An electron outside a charged metal sphere

The sphere has radius a = 30 and charge 2, and the electron has ℓ = 1. At height z, with the centrifugal term included, v = 0.25/z − 0.25/(z + 60) − 16/(z + 30)² + 2/(z + 30). In atomic units H = −½ d²/dz² + V on the continuum z > 0, with a hard wall at 0 and V = −v. Enclose E, the second level.

Bounds are rounded outwards (lower ones down, upper ones up). Gaps come from the printed numbers.

Near 0, v ≈ 0.25/z + 0.04472, and far out v ≈ 2/(z + 30) − 1/(z + 30)² + 13500/(z + 30)⁴.

Some values, each from the unrounded v:
z | z·v | V
0.5 | 0.272 | −0.544
2 | 0.336 | −0.168
4 | 0.414 | −0.104
9 | 0.584 | −0.0649
10 | 0.614 | −0.0614
20 | 0.860 | −0.0430
30 | 1.03 | −0.0344
40 | 1.16 | −0.0291
90 | 1.50 | −0.0167

Temple's E ≥ ⟨H⟩ − variance/(ρ − ⟨H⟩) needs a floor ρ under all but two levels. Counting nodes in a staircase below V gives ρ = −0.0281.

Lehmann's and Ritz's bounds from z (1 + (α − 0.25)z)exp(−αz), with a geometric sequence of α chosen afresh in each row. The moments (uncertified) are Ritz's, and the variance is that of the mixture with the highest Temple bound. Gaps are relative to the binding at the best upper bound.
functions | first α | ratio | ⟨z⟩ | ⟨v⟩ | variance | lower | upper | gap/binding | seconds, given the α
2 | 0.17 | 1.5 | 19.2 | 0.0515 | 1.9e-6 | −0.03882 | −0.03862 | 0.0052 | 0.01
3 | 0.2 | 1.2 | 17.8 | 0.0542 | 1.1e-7 | −0.0387976 | −0.0387883 | 2.4e-4 | 0.02
4 | 0.2 | 1.2 | 17.7 | 0.0543 | 1.6e-7 | −0.0387964 | −0.0387912 | 1.3e-4 | 0.02
6 | 0.08 | 1.3 | 17.6 | 0.0544 | 1.8e-8 | −0.03879619 | −0.03879551 | 1.8e-5 | 0.02
9 | 0.1 | 1.2 | 17.6 | 0.0544 | 2.7e-11 | −0.0387956162 | −0.0387956139 | 5.9e-8 | 0.03

So −0.0387956162 ≤ E ≤ −0.0387956139. Half of the variance comes from z < 30 with two functions, and from z < 33 with 9. The state is bound by about 1060 meV, 0.93 nm above the wall on average.

Some low levels:
level | lower | upper
1 | −0.071005 | −0.071004
2 | −0.038796 | −0.038795
3 | −0.027668 | −0.027667
4 | −0.021357 | −0.021355